Ground state of 4 logarithmic charges on the interval (−1, 2) beside 3 fixed charges

4 classical unit charges move on the interval (−1, 2), with the pair energy −ln|x − x′|. Each also has the energy U(x) = −5 ln|x + 1| − 2 ln|x| − 3 ln|x − 2|, from a charge 5 fixed at −1, a charge 2 fixed at 0 and a charge 3 fixed at 2. Find the lowest energy E₀, and how many charges lie on each side of 0.

Bounds, including the cost of any other n, are rounded outwards (lower ones down, upper ones up). Gaps come from the printed bounds.

With the order fixed, and the number n of charges left of 0, every term is convex, so the energy lies above its tangent plane and a stationary point is that sector's minimum. Following Stieltjes, let y = Π(x − x_i). The force on x_i from the other mobile charges is y″/(2y′), and must equal U′ = −5/(x + 1) − 2/x − 3/(x − 2). So (x³ − x² − 2x)y″ + (20x² − 18x − 8)y′ vanishes at all 4 zeros of y, and is a multiple of y. The leading power fixes the factor as 92x + λ, with λ still free.

Moving 92xy to the left leaves a tridiagonal eigenvalue problem for λ:
1 ↦ −92x
x ↦ −72x² − 18x − 8
x² ↦ −50x³ − 38x² − 20x
x³ ↦ −26x⁴ − 60x³ − 36x²
x⁴ ↦ −84x⁴ − 56x³
The leading minors of λ minus this matrix, by the three-term recursion, are
λ
λ² + 18λ − 736
λ³ + 56λ² − 1492λ − 27968
λ⁴ + 116λ³ + 68λ² − 149888λ − 353280
λ⁵ + 200λ⁴ + 8356λ³ − 225712λ² − 10771520λ + 11045888

The last has 5 real roots. Each gives a y with a different n, as isolating its zeros in interval arithmetic shows, so every sector is covered. Σx and E use the unrounded zeros.
λ | Σx | zeros | n | E, at least
−122.95 | −1.498 | −0.645, −0.453, −0.275, −0.125 | 4 | 17.3709
−76.322 | 0.295 | −0.585, −0.366, −0.172, 1.419 | 3 | 5.2792
−35.1 | 1.881 | −0.508, −0.251, 1.097, 1.542 | 2 | −2.7570
1.005 | 3.269 | −0.395, 0.81, 1.246, 1.609 | 1 | −7.1934
33.366 | 4.514 | 0.561, 0.966, 1.334, 1.652 | 0 | −8.285806
Each sector attains its E, so −8.285806 ≤ E₀ ≤ −8.285805, with n = 0. Any other n costs at least 1.0 more. For n = 0, y ≈ x⁴ − 4.514x³ + 7.309x² − 4.988x + 1.196.

Cluster bounds, for comparison. Averaging over all subsets of m charges, E is 12/(m(m − 1)) times the mean energy of a subset in the weaker field tU, with t = (m − 1)/3. The same equation gives a subset's minimum. The last column is the gap per pair, relative to the unit coupling.
m | t | best positions | minimum | factor | lower bound | gap
2 | 1/3 | 0.699, 1.555 | −1.80037 | 6 | −10.803 | 42%
3 | 2/3 | 0.609, 1.156, 1.619 | −4.55753 | 2 | −9.116 | 14%